The kinetic energy of 1,4-dioxin from energy bounds alone

1,4-Dioxin, C₄H₄O₂, is the planar ring O–CH–CH–O–CH–CH, numbered 1 to 6 in that order. The ring atoms lie on a circle in the yz plane, with z pointing from its centre to O1 and numbers increasing from +z towards +y, and outside bonds are radial. Its bonds, and their symmetric copies, are O1–C2 = 1.37, C2–C3 = 1.34 and C–H = 1.09 Å. Ĥ is the Coulomb Hamiltonian of 8 π electrons (36 more are frozen) in 6 orbitals: π₁² π₂² π₃² π₄² of Hartree–Fock (RHF) in cc-pVDZ, and the 2 virtual π combinations closest to the STO-3G space. Its rounded integrals define a finite-basis problem, not the continuum one. Energies are in mEh, with totals counted from E(RHF) = −303.454 Eh. The Fock levels are π₁ −643 (30% each on O1 and O4), π₂ −576 (43% each on O1 and O4), π₃ −397, π₄ −287 (20% each on O1 and O4), π₅ 248 and π₆ 340. Percentages are uncertified weights of orbitals on atoms and, below, of vectors in excitations i → a of the RHF determinant (only the largest are listed).

ψ is the lowest of 33 ¹Ag states (in D₂h), and A is the kinetic energy, ½Σp² over the 8 active electrons (in Eh). Operators are projected on these states. Enclose ⟨A⟩ in ψ from the concavity of the lowest energy of Ĥ + λA, using a sharp floor under the second level and these trial states, found anew at each λ in fixed orbitals: Ritz vectors in the Hartree–Fock determinant's Krylov spaces. Bounds are rounded outwards. Widths are taken from the printed bounds; other table entries, intermediate steps and diagnostics use unrounded values.

As exceptions, the worked example's bounds on ⟨A⟩, its δ, each λ* and ratios quoted in the text come from the printed numbers. The Ritz bound U is rounded up, and Temple's L down.

Shell by shell, RHF gives 2×1.672 (π₁) + 2×2.151 (π₂) + 2×1.104 (π₃) + 2×1.811 (π₄) ≈ 13.48. A's spectrum lies between A₋ = 11.49 and A₊ = 18.44. With ψ as a trial state, the lowest ¹Ag level of Ĥ + λ(A − 13.5) obeys E₀(λ) ≤ E₀(0) + λ(⟨A⟩ − 13.5). So ⟨A⟩ is enclosed by a Ritz bound U ≥ E₀(0) and Temple's L = E − σ²/(β − E) ≤ E₀(±λ), where E and σ are a trial state's mean energy and spread. β is the second level (at λ = 0, 44% π₄² → π₅²) rounded down, and is proved by an untimed Cholesky factorization after lifting the lowest state. λ is in mEh per Eh.

Krylov 4 (4 functions) has U = −54.161. At λ = 20, L = −52.5628 − 13.611²/(371 + 52.5628) ≈ −53.001, so ⟨A⟩ ≥ 13.5 + (−53.001 + 54.161)/20 ≈ 13.55. At λ = −20, L = −57.2324 − 15.093²/(311 + 57.2324) ≈ −57.852, so ⟨A⟩ ≤ 13.5 + (−54.161 + 57.852)/20 ≈ 13.69.
λ | E | σ | β | L | ⟨A⟩
−100 | −86.301 | 22.7 | 154 | −88.442 | ≤ 13.85
−50 | −64.823 | 17.0 | 257 | −65.721 | ≤ 13.74
−20 | −57.232 | 15.1 | 311 | −57.852 | ≤ 13.69
−10 | −55.507 | 14.6 | 327 | −56.064 | ≤ 13.70
−5 | −54.787 | 14.4 | 335 | −55.318 | ≤ 13.74
0 | −54.162 | 14.2 | 343 | −54.668 | –
5 | −53.628 | 14.0 | 350 | −54.113 | ≥ 13.50
10 | −53.184 | 13.8 | 357 | −53.652 | ≥ 13.55
20 | −52.563 | 13.6 | 371 | −53.001 | ≥ 13.55
50 | −52.715 | 13.6 | 406 | −53.120 | ≥ 13.52
100 | −59.062 | 14.9 | 444 | −59.502 | ≥ 13.44

Summed over excited states, the uncertified curvature −E₀″(0) is χ = 2×0.701²/611 (24% π₃ π₄ → π₅ π₆) + 2×0.619²/630 (59% π₂ → π₆) + 2×0.439²/739 (31% π₄² → π₆²) + 2×0.216²/918 (51% π₃ π₄ → π₅ π₆) + … ≈ 0.00370. If the uncertainty δ = U − L(0) = 0.507 and χ stayed constant, ±λ would give a width of 2δ/λ + χλ, which is least, 0.12, at λ* = √(1.014/0.00370) ≈ 17. Of the actual 0.14, rounding aside, about 59% comes from curvature, 28% from the errors of L and the rest from the error of U.

For each trial space, trying round λ in a range set by λ*, the excitation gap and A's spread, and with the width in units of 0.141, the distance from RHF's 13.476 to the uncertified true 13.617:
trial | dimension | ms each | δ | λ* | best λ tried | lower | upper | width
RHF | 1 | <0.1 | 120 | 250 | 200, −100 | 12.5 | 17.0 | 32
Krylov 2 | 2 | 0.1 | 18 | 99 | 100, −50 | 13.3 | 14.4 | 7.8
Krylov 4 | 4 | 0.2 | 0.51 | 17 | ±20 | 13.55 | 13.69 | 0.99
Krylov 6 | 6 | 0.3 | 0.0092 | 2.2 | ±2 | 13.608 | 13.626 | 0.13
Krylov 8 | 8 | 0.4 | 0.00083 | 0.67 | ±0.5 | 13.6146 | 13.6198 | 0.037

From Krylov 4 to Krylov 8, δ shrinks 610-fold and the width 27-fold. The RHF value, 13.47575, is first excluded by Krylov 4, and Krylov 8 proves that correlation in this space raises ⟨A⟩ by 0.1388 to 0.1441 Eh. Of the uncertified shift, 0.141, changes of occupation (chiefly π₁ −0.011, π₃ −0.068, π₄ −0.062, π₅ +0.077 and π₆ +0.064) supply 0.113. The other 0.028 is off-diagonal, A_pq times the density matrix, with its largest terms from π₁–π₄ (2×0.757×0.0231 ≈ 0.035) and π₂–π₆ (2×0.695×(−0.00437) ≈ −0.0061).